Two qubits with ZZ coupling, and one mode with anisotropic coupling

With Pauli matrices X, Y, Z and an untruncated oscillator a, in units of a's quantum,
H = 0.25(Z₁ + Z₂) + 0.25Z₁Z₂ + a†a + [(X₂ − 0.5iY₂)a† + h.c.].
Bound the ground energy E from below, by sums of squares and by constraints on the ground state's moments.

Bounds are rounded outwards (lower ones down, upper ones up). Gaps and percentages come from the printed numbers, unless stated otherwise.

H is real and commutes with Z₁ and Z₂(−1)^(a†a). A Ritz state with up to 10 quanta gives E ≤ −1.45539, which is S ≈ 1.21 below the uncoupled level at −0.250. Dropping the square A†A with A = X₂ − 0.5iY₂ + a leaves −1.25 + 0.25Z₁ − 0.75Z₂ + 0.25Z₁Z₂, so E ≥ −2.5000, a gap of 0.86 S.

Any other squares A†A may be dropped too, if what remains acts on the qubits alone. Letting A combine a, a† and qubit operators of the same symmetry gives −1.7930, closing 68% of that gap. Further terms in A, the best pair first, with the runners-up in brackets:
Z₂a and Z₂a†: −1.5001, 96% closed (in their place, the pair with Z₁Z₂a would reach about −1.5715 and that with Z₁a −1.7930).

Pruned and rounded, such a certificate is H = R + Σ Qᵢⱼvᵢ†vⱼ, with Q positive semidefinite and given by its lower triangle:
v = (X₂, iY₂, a, a†, Z₂a, Z₂a†),
Q = [0.56; 0.09, 0.56; 0.36, −0.11, 0.4; 0.14, 0.14, 0, 0.1; −0.11, 0.36, −0.09, 0, 0.4; 0.14, 0.14, 0, 0.09, 0, 0.1].
Expanding reproduces H's terms with oscillators, here up to adjoints:
X₂a: 0.36 + 0.14 + 0.36 + 0.14 = 1
iY₂a: 0.11 + 0.14 + 0.11 + 0.14 = 0.5
a†a: 0.4 + 0.1 + 0.4 + 0.1 = 1
Z₂a†a: −2·0.09 + 2·0.09 = 0
What remains is R = −1.32 + 0.25(Z₁ + Z₂) + 0.25Z₁Z₂, whose lowest eigenvalue gives E ≥ −1.57. This short version closes 89% of the first gap.

Allowing every A that is linear in the oscillator is the same as minimizing ⟨H⟩ over moments of degree 2 with all ⟨A†A⟩ ≥ 0, and gives −1.5001. An eigenstate also has ⟨[H, O]⟩ = 0, which that optimum violates. Of the most violated cases, these four gain most, with shares from unrounded bounds:
[H, X₂a] = −1 − 0.5Z₂ − X₂a + 0.5iY₂a + 0.5iZ₁Y₂a + Z₂a² − Z₂a†a has the mean 0.23. Imposed alone, it closes 40% of what is left.
[H, Z₁X₂a] = −Z₁ − 0.5Z₁Z₂ + 0.5iY₂a − Z₁X₂a + 0.5iZ₁Y₂a + Z₁Z₂a² − Z₁Z₂a†a has the mean −0.23. Imposed alone, it closes 40% of what is left.
[H, iY₂a] = −0.5 − Z₂ + 0.5X₂a − iY₂a + 0.5Z₁X₂a − 2(Z₂a² + Z₂a†a) has the mean −0.23. Imposed alone, it closes 5.7% of what is left.
[H, iZ₁Y₂a] = −0.5Z₁ − Z₁Z₂ + 0.5X₂a + 0.5Z₁X₂a − iZ₁Y₂a − 2(Z₁Z₂a² + Z₁Z₂a†a) has the mean 0.23. Imposed alone, it closes 5.7% of what is left.
A ground state has ⟨O†[H, O]⟩ ≥ 0 as well, since O cannot lower its energy. One case limits the fourth moment:
O = a²: ⟨2X₂a†²a − iY₂a†²a + 2a†²a²⟩ ≤ 0.

In the table O runs over the products whose commutator fits the degree, and ⟨Oᵢ†[H, Oⱼ]⟩ is a positive matrix.
constraints | moments | lower bound | gap/S | time
degree 2: squares | 15 | −1.5001 | 0.037 | 10 ms
and [H, O] | 15 | −1.4790 | 0.020 | 20 ms
and O†[H, O] | 15 | −1.4790 | 0.020 | 40 ms
degree 4: squares alone | 35 | −1.5000 | 0.037 | 40 ms
and O†[H, O] for O = a² | 35 | −1.4588 | 0.0028 | 20 ms
and [H, O] | 35 | −1.4569 | 0.0012 | 20 ms
and O†[H, O] | 35 | −1.45585* | 3.8e-4 | 40 ms
*Proved, but the solver was too inaccurate to tell whether these constraints give more.
Squares of degree 4 alone gain nothing beyond numerical accuracy, as their quartic terms cannot cancel. The solver's residuals are bounded with the ground state's ‖aᵏψ‖ ≤ 1.5ᵏ, which follows from taking those powers for O. Maximizing ⟨H⟩ under the last row's constraints gives E ≤ −1.4468 with no trial state.

With ⟨H⟩ held below the Ritz bound, the sixth row encloses these moments of the equal mixture of ground states:
moment | first row's optimum (uncertified) | proved
⟨Z₁⟩ | −1.000 | [−1.000, −0.994]
⟨Z₂⟩ | 0.232 | [0.236, 0.241]
⟨Z₁Z₂⟩ | −0.232 | [−0.241, −0.236]
⟨X₂a⟩ | −0.884 | [−0.784, −0.778]
⟨iY₂a⟩ | −0.268 | [−0.274, −0.269]
⟨a²⟩ | 0.750 | [0.641, 0.649]
⟨a†a⟩ | 0.785 | [0.625, 0.633]